A moment hierarchy for spins 5/2 on a rhombic dodecahedron

All 14 sites have spin s = 5/2. H = Σ J Sᵢ·Sⱼ over 24 bonds:
J = 1 on the path 1–2–…–13, 1–4, 1–6, 2–7, 2–13, 3–12, 4–11, 5–10, 6–9, 8–13, 8–14, 10–14, 12–14
It has 7.8×10¹⁰ states and 48 site symmetries. Enclose its ground-state energy E₀.

Bounds are rounded outwards (lower ones down, upper ones up). Gaps and percentages come from the printed bounds.

Luttinger–Tisza. As a matrix, J + diag(μ) ⪰ 0 for μ = 3 on {1,3,5,7,9,11,13,14} and 4 on {2,4,6,8,10,12}. Then H + ½Σ μSᵢ² is a sum of squares, and E₀ ≥ −½Σ μ s(s+1) = −½(8×3×8.75 + 6×4×8.75) ≥ −210.00. With s² instead, unentangled states have ⟨H⟩ ≥ −150.00.

Or split H into solvable pieces and their symmetry images, and add up the minima. S(A) sums the spins on the sites A:
  S₂·S(1,3,7,13) ≥ −(5/2)×(10 + 1) = −27.5 [6 images]
So E₀ ≥ −6×27.5 = −165. Luttinger–Tisza's optimum would make S₂·S(1,3,7,13) ≈ −35.0, below its minimum.

From above, couple spins of sizes a and b to c (a ⊗ b → c), step by step. In a coupled state Sᵢ acts as gᵢS(A) (projection theorem), with g = 1 at first. Joining A to B adds the energy K times the product S(A)·S(B), where K = Σ J gᵢgⱼ over the bonds between them:
  Align S(1,3,7,13) to 10: g = 1/4.
  Align S(4,6,8,12) to 10: g = 1/4.
  Align S(5,9,11,14) to 10: g = 1/4.
  S(1,3,7,13) with S₂, 10 ⊗ 5/2 → 15/2: product (63.75 − 110 − 8.75)/2 = −27.5, K = 4×1×(1/4) = 1, energy −27.5; g scales by (110 − 27.5)/63.75 = 22/17 and −5/17.
  S(5,9,11,14) with S₁₀, 10 ⊗ 5/2 → 15/2: product (63.75 − 110 − 8.75)/2 = −27.5, K = 4×1×(1/4) = 1, energy −27.5; g scales by (110 − 27.5)/63.75 = 22/17 and −5/17.
  S(1,2,3,7,13) with S(5,9,10,11,14), 15/2 ⊗ 15/2 → 15: product (240 − 63.75 − 63.75)/2 = 56.25, K = 0, energy 0; g scales by 1/2 and 1/2.
  S(1,2,3,5,7,9,10,11,13,14) with S(4,6,8,12), 15 ⊗ 10 → 5: product (30 − 240 − 110)/2 = −160, K = 16×1×(11/68)×(1/4) = 11/17, energy −1760/17.
So E₀ ≤ −2×27.5 − 1760/17 = −2695/17, with S = 5.

Matrix-product states of spin 5 keeping 10, 30, 100 and 300 multiplets (26 s) certify E₀ ≤ −160.51, −162.10, −162.32 and −162.3364. From below, minimize ⟨H⟩ over moments that obey ⟨O†O⟩ ≥ 0 for O in a growing span of operators, and two commutator conditions that any ground state meets. Quadratics are Sᵢ·Sⱼ, Sᵢ×Sⱼ and the symmetric traceless tensors SᵢᵃSⱼᵇ (also with i = j). Gaps are relative to the best trial energy, −162.3364:
  the identity and the 14 spins, which is Luttinger–Tisza with the best μ (7 moments, <0.1 s): E₀ ≥ −210.00, gap 29%
  + quadratics on the 24 bonds (48 moments, <0.1 s): E₀ ≥ −164.15, gap 1.1%
  + quadratics on 60 pairs within distance 2 (129 moments, 0.1 s): E₀ ≥ −162.73, gap 0.24%
  + quadratics on all 91 pairs (145 moments, 0.2 s): E₀ ≥ −162.47, gap 0.082%
  + ⟨[H, Sᵢ·Sⱼ×Sₖ]⟩ = 0 (145 moments, 0.1 s): no gain at this precision
  + ⟨[O†, [H, O]]⟩ ≥ 0 (145 moments, 0.4 s): E₀ ≥ −162.45, gap 0.070%
  + Sᵢ(Sⱼ·Sₖ) and Sᵢ·Sⱼ×Sₖ on connected sites (700 moments, 1 s): E₀ ≥ −162.3460, gap 0.0059%
So −11.59615 ≤ E₀/14 ≤ −11.59545. Entanglement gains at least −150 + 162.3364 = 12.3364, and the enclosure's width, 0.0096, is 0.078% of that.

The quadratics gain 47.53 in reaching −162.47. That bound falls to −166.06 (8% of the gain lost) without Sᵢ·Sⱼ, falls to −194.43 (67% of the gain lost) without Sᵢ×Sⱼ and barely changes without the tensors.

Uncertified mean ⟨Sᵢ·Sⱼ⟩ in the last relaxation (trial state in brackets):
  distance 1: −6.76 (−6.76) on 24 pairs like 1–2
  distance 2: 6.12 (6.12) on 12 pairs like 1–3, 5.98 (5.98) on 12 pairs like 1–9, 5.98 (5.98) on 12 pairs like 2–4
  distance 3: −5.89 (−5.90) on 24 pairs like 1–8
  distance 4: 5.85 (5.85) on 4 pairs like 1–14, 5.72 (5.72) on 3 pairs like 2–10
The pieces' gap of 1.6% arises as the trial state's unrounded correlations give S₂·S(1,3,7,13) ≈ −27.06 against −27.5.

With ⟨H⟩ at most the trial energy, quadratics and commutators certify that in any ground state ⟨Sᵢ·Sⱼ⟩, averaged over the 12 pairs like 1–3, is in [6.09, 6.13], out of [−8.75, 6.25]. Likewise 29.7 ≤ S(S+1) ≤ 30.6, so the total spin is 5. As no loop is frustrated, Lieb–Mattis agrees.